Order of two Bloch levels at M in a hexagonal lattice with space group P3̄c1

A particle in the infinite continuum has H = −∇² + V, with

V = −0.3 C₁ − 0.4 C₂
C₁ = cos(x + 2z) + cos(y − 2z) + cos(x − y − 2z)
C₂ = [sin(2x − y) − sin(x − 2y) − sin(x + y)] sin z

The coordinates are the phases bᵢ·r of the cell's reciprocal basis, so ∇² = ∂x² + ∂x∂y + ∂y² + 0.25∂z², with energies in units of ħ²b₁²/2m. Reciprocal vectors G = (h, j, l) have integer entries, and |G|² = h² + hj + j² + 0.25l².

At Bloch vector k = (1/2, 0, 0), sector A is odd under (x, y, z) → (−x, −x + y, −z + π) and (−x, −y, −z). Sector B is even under (−x, −x + y, −z + π) and (−x, −y, −z). Bound their lowest levels, E_A and E_B, and Δ = E_B − E_A.

Bounds are rounded outwards (lower ones down, upper ones up), and each term in a sum's upper bound is rounded up. Percentages and bounds on Δ come from the printed numbers.

Term by term V ≥ −(0.3×3 + 0.4×3) = −2.1, and subdividing the cell proves V ≥ v = −1.1.

Sector A has symmetrized waves of kinetic energy 0.25, 1, 1.25, …, of which eleven are needed.

function | kinetic energy t | mean square
f₁ = sin(x/2) | 0.25 | 1/2
f₂ = sin(x/2 + 2z) | 1.25 | 1/2
f₃ = cos(x/2 − y) sin 2z | 1.75 | 1/4
f₄ = sin(3x/2 − y + z) − sin(x/2 + y + z) | 2 | 1
f₅ = sin(3x/2 − y − z) − sin(x/2 + y − z) | 2 | 1
f₆ = sin(3x/2 − y − 2z) + sin(x/2 + y − 2z) | 2.75 | 1
f₇ = sin(3x/2 + 2z) | 3.25 | 1/2
f₈ = sin(3x/2 − 2y + z) + sin(x/2 − 2y − z) | 3.5 | 1
f₉ = sin(3x/2 − 2y − z) + sin(x/2 − 2y + z) | 3.5 | 1
f₁₀ = sin(5x/2 − y + z) − sin(3x/2 + y + z) | 5 | 1
f₁₁ = sin(5x/2 − y − z) − sin(3x/2 + y − z) | 5 | 1

C₁f₁ = −(1/2) f₂ + f₃ + (1/2) f₆ + (1/2) f₇
C₂f₁ = (1/4) f₄ − (1/4) f₅ + (1/4) f₈ − (1/4) f₉ − (1/4) f₁₀ + (1/4) f₁₁
Vf₁ = 0.15 f₂ − 0.3 f₃ − 0.1 f₄ + 0.1 f₅ − 0.15 f₆ − 0.15 f₇ − 0.1 f₈ + 0.1 f₉ + 0.1 f₁₀ − 0.1 f₁₁

So f₁ has energy θ = 0.25, and squared couplings (after normalization) w₂ = 0.15² = 0.0225, w₃ = 0.3²/2 = 0.045, w₄ = 0.1²×2 = 0.02, w₅ = 0.1²×2 = 0.02, w₆ = 0.15²×2 = 0.045, w₇ = 0.15² = 0.0225, w₈ = 0.1²×2 = 0.02, w₉ = 0.1²×2 = 0.02, w₁₀ = 0.1²×2 = 0.02 and w₁₁ = 0.1²×2 = 0.02. Orthogonal to f₁, H ≥ t + v ≥ 1 − 1.1 = −0.1. By the Schur complement, any E below −0.1 with Σ w/(t + v − E) ≤ θ − E is a lower bound. At E = −0.11 the sum is 0.0225/0.26 + 0.045/0.76 + 0.04/1.01 + 0.045/1.76 + 0.0225/2.26 + 0.04/2.51 + 0.04/4.01 ≤ 0.087 + 0.060 + 0.040 + 0.026 + 0.010 + 0.016 + 0.010 = 0.249, and θ − E = 0.36, so E_A ≥ −0.11. Temple's inequality gives nothing from f₁, since −0.1, the bound on the sector's second level, doesn't exceed θ. V averages 0 in f₃, so f₁ + u f₃ has energy (0.25 − 0.3 u + 0.875 u²)/(1 + 0.5 u²), and u = 0.2 gives E_A ≤ 0.23.

Sector B starts at t = 0.25, 0.75, 1, …, of which eleven are needed.

function | t | mean square
g₁ = cos(x/2) | 0.25 | 1/2
g₂ = cos(x/2 + 2z) | 1.25 | 1/2
g₃ = cos(x/2 − y) cos 2z | 1.75 | 1/4
g₄ = cos(3x/2 − y + z) − cos(x/2 + y + z) | 2 | 1
g₅ = cos(3x/2 − y − z) − cos(x/2 + y − z) | 2 | 1
g₆ = cos(3x/2 − y − 2z) + cos(x/2 + y − 2z) | 2.75 | 1
g₇ = cos(3x/2 + 2z) | 3.25 | 1/2
g₈ = cos(3x/2 − 2y + z) − cos(x/2 − 2y − z) | 3.5 | 1
g₉ = cos(3x/2 − 2y − z) − cos(x/2 − 2y + z) | 3.5 | 1
g₁₀ = cos(5x/2 − y + z) − cos(3x/2 + y + z) | 5 | 1
g₁₁ = cos(5x/2 − y − z) − cos(3x/2 + y − z) | 5 | 1

C₁g₁ = (1/2) g₂ + g₃ + (1/2) g₆ + (1/2) g₇
C₂g₁ = −(1/4) g₄ + (1/4) g₅ + (1/4) g₈ − (1/4) g₉ − (1/4) g₁₀ + (1/4) g₁₁
Vg₁ = −0.15 g₂ − 0.3 g₃ + 0.1 g₄ − 0.1 g₅ − 0.15 g₆ − 0.15 g₇ − 0.1 g₈ + 0.1 g₉ + 0.1 g₁₀ − 0.1 g₁₁

Here θ = 0.25, and w₂ = 0.15² = 0.0225, w₃ = 0.3²/2 = 0.045, w₄ = 0.1²×2 = 0.02, w₅ = 0.1²×2 = 0.02, w₆ = 0.15²×2 = 0.045, w₇ = 0.15² = 0.0225, w₈ = 0.1²×2 = 0.02, w₉ = 0.1²×2 = 0.02, w₁₀ = 0.1²×2 = 0.02 and w₁₁ = 0.1²×2 = 0.02. E must stay below 0.75 − 1.1 = −0.35. At E = −0.36 the sum is 0.0225/0.51 + 0.045/1.01 + 0.04/1.26 + 0.045/2.01 + 0.0225/2.51 + 0.04/2.76 + 0.04/4.26 ≤ 0.045 + 0.045 + 0.032 + 0.023 + 0.009 + 0.015 + 0.010 = 0.179, and θ − E = 0.61, so E_B ≥ −0.36. Temple fails, as −0.35 ≤ θ. V averages 0 in g₃, so g₁ + u g₃ has energy (0.25 − 0.3 u + 0.875 u²)/(1 + 0.5 u²), and u = 0.2 gives E_B ≤ 0.23.

So far −0.59 ≤ Δ ≤ 0.34, which leaves the order open. Now let P project on a sector's n functions of least kinetic energy, listed above or not. Ritz's upper bound ignores the rest. Schur's lower bound keeps the couplings to them, but lowers V to −1.1 among them. Aronszajn's lowers W = V + 1.1 ≥ 0 to WP(PWP)⁻¹PW, and also bounds the second level, which Temple's inequality needs.

sector | n | Ritz (upper) | Schur | Aronszajn | Temple | (upper − best lower)/splitting | time
A | 1 | 0.25 | −0.11 | −0.11 | no bound | 4883% | 5 ms
A | 4 | 0.23 | 0.03 | 0.06 | −0.42 | 2306% | 8 ms
A | 9 | 0.175 | 0.106 | 0.111 | −0.043 | 868% | 6 ms
A | 23 | 0.141 | 0.125 | 0.126 | 0.065 | 203% | 9 ms
A | 51 | 0.12925 | 0.12881 | 0.12882 | 0.12475 | 5.8% | 17 ms
A | 113 | 0.128876 | 0.128862 | 0.128862 | 0.128648 | 0.19% | 46 ms
A | 251 | 0.12886331 | 0.12886324 | 0.12886324 | 0.12886162 | 0.00095% | 0.2 s
B | 1 | 0.25 | −0.36 | −0.36 | no bound | 8273% | 3 ms
B | 3 | 0.25 | −0.04 | −0.01 | no bound | 3526% | 3 ms
B | 7 | 0.198 | 0.091 | 0.105 | −0.344 | 1261% | 4 ms
B | 16 | 0.156 | 0.128 | 0.129 | −0.059 | 366% | 4 ms
B | 37 | 0.13709 | 0.13609 | 0.13612 | 0.12045 | 13% | 11 ms
B | 83 | 0.136304 | 0.136229 | 0.136230 | 0.134288 | 1.0% | 28 ms
B | 185 | 0.13623664 | 0.13623629 | 0.13623629 | 0.13622010 | 0.0047% | 0.1 s
B | 273 | 0.13623634 | 0.13623631 | 0.13623631 | 0.13623511 | 0.00041% | 0.2 s

Hence 0.00737300 ≤ Δ ≤ 0.00737310, and A is lower. Among all the levels at this k (uncertified), E_A is band 1 and E_B is band 2.

First-order perturbation theory gives Δ = 0, missing the splitting. Second order gives 0.25 − 0.0225/1 − 0.045/1.5 − 0.04/1.75 − 0.045/2.5 − 0.0225/3 − 0.04/3.25 − 0.04/4.75 ≈ 0.12841 for A, which is provably too low, by about 6.1% of |Δ|. For B it gives 0.25 − 0.0225/1 − 0.045/1.5 − 0.04/1.75 − 0.045/2.5 − 0.0225/3 − 0.04/3.25 − 0.04/4.75 ≈ 0.12841, which is provably too low, by about 106% of |Δ|.

Against E_A ≈ 0.1289, at n = 9 the Ritz value, 0.1743, is 0.0454 too high and the Schur bound, 0.1060, is 0.0229 too low. The omitted part of the state has mean kinetic energy 3.4 and mean potential −0.04 (uncertified), where the bound assumes −1.1. Giving every omitted function the least of their kinetic energies, 2.75, makes the Schur bound 0.0732, which multiplies its error by 2.4. Using the floor −2.1 instead makes the Schur bound 0.0404, which multiplies its error by 3.9.